A sum of squares for the transverse-field Ising model on a graph of five sites and five bonds

Each site has a spin ½ with Pauli matrices X, Y, Z, and a string is a product of these. Enclose the lowest eigenvalue E₀ of
  (a) H = −2Z₁Z₂ − 4Z₂Z₃ − 3Z₂Z₄ − 4Z₃Z₄ − 2Z₄Z₅ − 2X₁ − 3X₂ − 2X₃ − 3X₄ − 2X₅
  (b) H = −Z₁Z₂ − 2Z₂Z₃ − 4Z₂Z₄ − 2Z₃Z₄ − Z₄Z₅ − X₁ − 5X₂ − 3X₃ − 5X₄ − X₅

Bounds are rounded outwards (lower ones down, upper ones up). Unless stated otherwise, percentages come from the rounded numbers as printed.

(a) Giving each term its own lowest eigenvalue, E₀ ≥ −27. The aim is to write the energy as a constant plus squares A†A, whose means cannot be negative. H is unchanged by the site permutation (1 5)(2 4). Average the ground state over the group that this generates, and write ≃ between operators that then have equal means. Then H ≃ −4Z₁Z₂ − 8Z₂Z₃ − 3Z₂Z₄ − 4X₁ − 6X₂ − 2X₃. In A†A, two strings with real coefficients leave a cross term only if they commute, and a relative factor i reverses that. Take
  A₁ = 10 − 8Z₂Z₃ − 6X₂ − 2X₃ − iZ₁Y₂
    A₁†A₁ = 205 − 160Z₂Z₃ − 120X₂ − 40X₃ + 16Z₁X₂Z₃ + 24X₂X₃ − 12Z₁Z₂
  A₂ = 8 − 4Z₄Z₅ − 5X₅ + 5iZ₂Y₃ − 6iY₃Z₄ + 2iZ₃Y₄
    A₂†A₂ = 170 − 64Z₄Z₅ − 80X₅ − 16Z₃X₄Z₅ − 60Z₂Z₄ − 24X₃X₄ ≃ 170 − 64Z₁Z₂ − 80X₁ − 16Z₁X₂Z₃ − 60Z₂Z₄ − 24X₂X₃
Let W = A₁†A₁ + A₂†A₂, and compare it with the energy term by term:
operator | coefficient in W | in 20H
Z₁Z₂ | −12 − 64 = −76 | −80
Z₂Z₃ | −160 | −160
Z₂Z₄ | −60 | −60
X₁ | −80 | −80
X₂ | −120 | −120
X₃ | −40 | −40
Z₁X₂Z₃ | 16 − 16 = 0 | 0
X₂X₃ | 24 − 24 = 0 | 0
1 | 205 + 170 = 375 | 0
So 20H ≃ W − 375 − 4Z₁Z₂. As ⟨W⟩ ≥ 0 and no string's mean exceeds 1 in size, E₀ ≥ (−375 − 4)/20 = −18.95.

For an upper bound, take these blocks side by side (unnormalized, with Z = 1 on ↑):
  2|↑⟩ + |↓⟩ on site 1, with ⟨X₁⟩ = 4/5, ⟨Z₁⟩ = 3/5
  5|↑⟩ + |↓⟩ on site 2, with ⟨X₂⟩ = 5/13, ⟨Z₂⟩ = 12/13
  7|↑⟩ + |↓⟩ on site 3, with ⟨X₃⟩ = 7/25, ⟨Z₃⟩ = 24/25
  5|↑⟩ + |↓⟩ on site 4, with ⟨X₄⟩ = 5/13, ⟨Z₄⟩ = 12/13
  2|↑⟩ + |↓⟩ on site 5, with ⟨X₅⟩ = 4/5, ⟨Z₅⟩ = 3/5
A term's mean is the product of its parts' means in the blocks. This gives ⟨H⟩ = −2·(3/5)·(12/13) − 4·(12/13)·(24/25) − 3·(12/13)·(12/13) − 4·(24/25)·(12/13) − 2·(12/13)·(3/5) − 2·(4/5) − 3·(5/13) − 2·(7/25) − 3·(5/13) − 2·(4/5) ≤ −17.9285.

Hence −18.95 ≤ E₀ ≤ −17.9285, a gap of 5.7% of the trial energy's depth below the spectrum's mean (at 0). Numerically (uncertified) E₀ ≈ −18.2477, so the lower bound has 69% of the slack. Of the unrounded lower bound's slack in the ground state, in shares rounded to add up, the squares in turn hold 30%, 59%, and the leftover terms 11%.

(b) Term by term, E₀ ≥ −25. Average as before. Then H ≃ −2Z₁Z₂ − 4Z₂Z₃ − 4Z₂Z₄ − 2X₁ − 10X₂ − 3X₃. Take
  A₁ = 3 − Z₄Z₅ − 3X₅ − Z₂Z₅
    A₁² = 20 − 6Z₄Z₅ − 18X₅ − 6Z₂Z₅ + 2Z₂Z₄ ≃ 20 − 6Z₁Z₂ − 18X₁ − 6Z₁Z₄ + 2Z₂Z₄
  A₂ = 7 − Z₁Z₂ − 3Z₂Z₄ − 6X₂ − iZ₂Y₃
    A₂†A₂ = 96 − 14Z₁Z₂ − 42Z₂Z₄ − 84X₂ + 6Z₁Z₄ + 12Y₂Y₃
  A₃ = 4Z₂ − 5Z₃ − 2iY₂ + 3iY₃
    A₃†A₃ = 54 − 40Z₂Z₃ − 16X₂ − 30X₃ − 12Y₂Y₃
Let W = A₁² + A₂†A₂ + A₃†A₃:
operator | in W | in 10H
Z₁Z₂ | −6 − 14 = −20 | −20
Z₂Z₃ | −40 | −40
Z₂Z₄ | 2 − 42 = −40 | −40
X₁ | −18 | −20
X₂ | −84 − 16 = −100 | −100
X₃ | −30 | −30
Z₁Z₄ | −6 + 6 = 0 | 0
Y₂Y₃ | 12 − 12 = 0 | 0
1 | 20 + 96 + 54 = 170 | 0
So 10H ≃ W − 170 − 2X₁. Thus E₀ ≥ (−170 − 2)/10 = −86/5 = −17.2.

For an upper bound, take these blocks side by side:
  |↑⟩ + |↓⟩ on site 1, with ⟨X₁⟩ = 1, ⟨Z₁⟩ = 0
  2|↑↑↑⟩ + |↑↑↓⟩ + |↑↓↑⟩ + |↑↓↓⟩ + |↓↑↑⟩ + |↓↑↓⟩ + |↓↓↑⟩ + 2|↓↓↓⟩ on sites 2, 3 and 4, with ⟨X₂⟩ = ⟨X₃⟩ = ⟨X₄⟩ = 6/7, ⟨Z₂⟩ = ⟨Z₄⟩ = 0, ⟨Z₂Z₃⟩ = ⟨Z₂Z₄⟩ = ⟨Z₃Z₄⟩ = 3/7
  |↑⟩ + |↓⟩ on site 5, with ⟨X₅⟩ = 1, ⟨Z₅⟩ = 0
This gives ⟨H⟩ = −2·(3/7) − 4·(3/7) − 2·(3/7) − 1 − 5·(6/7) − 3·(6/7) − 5·(6/7) − 1 = −116/7 ≤ −16.5714.

Hence −17.2 ≤ E₀ ≤ −16.5714, a gap of 3.8% of the trial energy's depth below the spectrum's mean (at 0). Numerically E₀ ≈ −16.8327, so the lower bound has 58% of the slack. The squares hold 28%, 42%, 28%, and the leftover terms 2%.